A particle in a polyomino of 17 squares

· · · · A · ·
· · B C D · ·
· E F G H I J
K L M N O · ·
· · P · · · ·
· · Q · · · ·

A to Q are unit squares. Bound the lowest eigenvalue λ of the continuum −∇² in the lettered region, with ψ = 0 on its walls. Where is the coarse lower bound's slack?

Bounds are rounded outwards (lower ones down, upper ones up). Gaps come from the printed bounds.

Enlarging the region lowers λ, so the enclosing 7×6 box gives λ ≥ π²(1/49 + 1/36) ≥ 0.4755. Rounding it into a disc of the same area 17 also lowers it (Faber–Krahn), so λ ≥ 2.4048²π/17 ≥ 1.068. Along a wall-to-wall chord of length ℓ, the kinetic energy is at least π²/ℓ² per unit probability. Summed over the axis-parallel chords through a point, 1/ℓ² is 1/36 + 1/25 = 61/900 in F; 1/25 + 1/25 = 2/25 in M; 1/36 + 1/16 = 13/144 in H; 1/25 + 1/16 = 41/400 in O; 1/36 + 1/9 = 5/36 in G; 1/25 + 1/9 = 34/225 in B and N; and no less in A, C, D, E, I, J, K, L, P and Q. So λ ≥ 61π²/900 ≥ 0.6689.

The inscribed 3×3 rectangle BCDFGHMNO gives λ ≤ 2π²/9 ≤ 2.194. A better trial state mixes the normalized ground states of two rectangles, each extended by zero: u₁ on BCDFGHMNO (3×3, level 2.194) and u₂ on EFGHLMNO (4×2, level 3.085). Where they overlap, (∫uᵢuⱼ, ∫∇uᵢ·∇uⱼ) is (0.722, 1.24) for u₁u₂. These are rounded to the safe side, and ψ = 10u₁ + 3u₂ has ∫ψ² ≥ 152.32 and ∫|∇ψ|² ≤ 321.565, so λ ≤ 2.112.

Hersch's method gives each shared edge its own number p, and adds p∫ψ² over that edge to the energy on one side and −p∫ψ² on the other, which changes nothing in total. Each square then separates into intervals with these Robin coefficients at their ends (∞ at walls), and λ is at least the lowest square's level. The table gives each interval's two coefficients and its ground state, with rounded constants and coordinates measured within the square, and adds up the exact levels, each rounded down.

square | x ends: ground state | y ends: ground state | level ≥
A | (∞, ∞): sin(πx) | (−2.87, ∞): sinh(2.85(1−y)) | 9.869 − 8.128 = 1.741
B | (∞, −0.27): sin(1.38x) | (−1.06, ∞): sinh(0.427(1−y)) | 1.896 − 0.183 = 1.713
C | (0.27, 0.33): cos(0.755x − 0.34) | (−0.58, ∞): sin(1.08(1−y)) | 0.570 + 1.159 = 1.729
D | (−0.33, ∞): sin(1.33(1−x)) | (−0.76, 2.87): sinh(0.205(1−y) + 0.071) | 1.761 − 0.042 = 1.719
E | (∞, −1.26): sinh(0.907x) | (0.04, ∞): sin(1.60(1−y)) | −0.822 + 2.546 = 1.724
F | (1.26, −0.23): sin(0.739x + 0.53) | (0.34, 1.06): cos(1.08y − 0.30) | 0.545 + 1.167 = 1.712
G | (0.23, 0.59): cos(0.861x − 0.26) | (0.48, 0.58): cos(0.985y − 0.45) | 0.742 + 0.970 = 1.712
H | (−0.59, 2.85): sin(0.572(1−x) + 0.20) | (0.82, 0.76): cos(1.18y − 0.61) | 0.326 + 1.391 = 1.717
I | (−2.85, 2.87): sinh(2.85(1−x) + 2.8) | (∞, ∞): sin(πy) | −8.123 + 9.869 = 1.746
J | (−2.87, ∞): sinh(2.85(1−x)) | (∞, ∞): sin(πy) | −8.128 + 9.869 = 1.741
K | (∞, −2.87): sinh(2.85x) | (∞, ∞): sin(πy) | −8.128 + 9.869 = 1.741
L | (2.87, −1.01): sinh(0.807x + 0.29) | (∞, −0.04): sin(1.54y) | −0.652 + 2.386 = 1.734
M | (1.01, 0.13): cos(0.951x − 0.82) | (2.85, −0.34): sin(0.904y + 0.31) | 0.904 + 0.817 = 1.721
N | (−0.13, 0.56): cos(0.558x + 0.23) | (∞, −0.48): sin(1.19y) | 0.311 + 1.407 = 1.718
O | (−0.56, ∞): sin(1.10(1−x)) | (∞, −0.82): sin(0.722y) | 1.209 + 0.520 = 1.729
P | (∞, ∞): sin(πx) | (2.87, −2.85): sinh(2.85y + 2.8) | 9.869 − 8.123 = 1.746
Q | (∞, ∞): sin(πx) | (∞, −2.87): sinh(2.85y) | 9.869 − 8.128 = 1.741

Hence λ ≥ 1.712, set by F and G. Subdividing tightens this. Each row below uses the optimal p on its grid for the lower bound, and Rayleigh–Ritz with piecewise biquadratic functions for the upper one. Graded parts grow as 1:3:5:… from both ends.

parts per side | numbers p | functions | lower | upper | gap/upper | time
1 | 21 | 43 | 1.718 | 1.845 | 6.9% | 9 ms
2 equal | 110 | 221 | 1.755 | 1.830 | 4.1% | 30 ms
4 equal | 492 | 985 | 1.787 | 1.824 | 2.0% | 50 ms
8 equal | 2072 | 4145 | 1.804 | 1.821 | 0.93% | 0.2 s
8 graded | 2072 | 4145 | 1.8115 | 1.8193 | 0.43% | 0.2 s
16 graded | 8496 | 16993 | 1.8167 | 1.8190 | 0.13% | 1.1 s

The certificate's 1.712 closes 86% of the gap between Faber–Krahn's 1.068 and the upper bound 1.8190.

With undivided squares, the best p makes all 17 levels equal, and their Lagrange multipliers act as probabilities. On the best trial state the 17 inequalities have a total slack of 1.8190 − 1.718 ≈ 0.10. The shares, uncertified, are:

square | multiplier | trial probability | slack
G | 27.5% | 29.4% | 1.1%
F | 18.6% | 18.1% | 30.6%
N | 9.9% | 10.5% | 3.0%
H | 9.7% | 9.9% | 15.9%
M | 10.6% | 9.6% | 21.2%
C | 8.7% | 8.8% | 1.4%
B | 3.6% | 3.6% | 4.3%
D | 3.4% | 3.2% | 7.3%
O | 2.6% | 2.9% | 1.6%
E | 2.4% | 1.9% | 5.2%
L | 2.3% | 1.7% | 3.6%
I | 0.3% | 0.2% | 1.6%
P | 0.3% | 0.2% | 1.9%
A | 0.1% | <0.1% | 0.9%
the other three together | <0.1% | <0.1% | 0.4%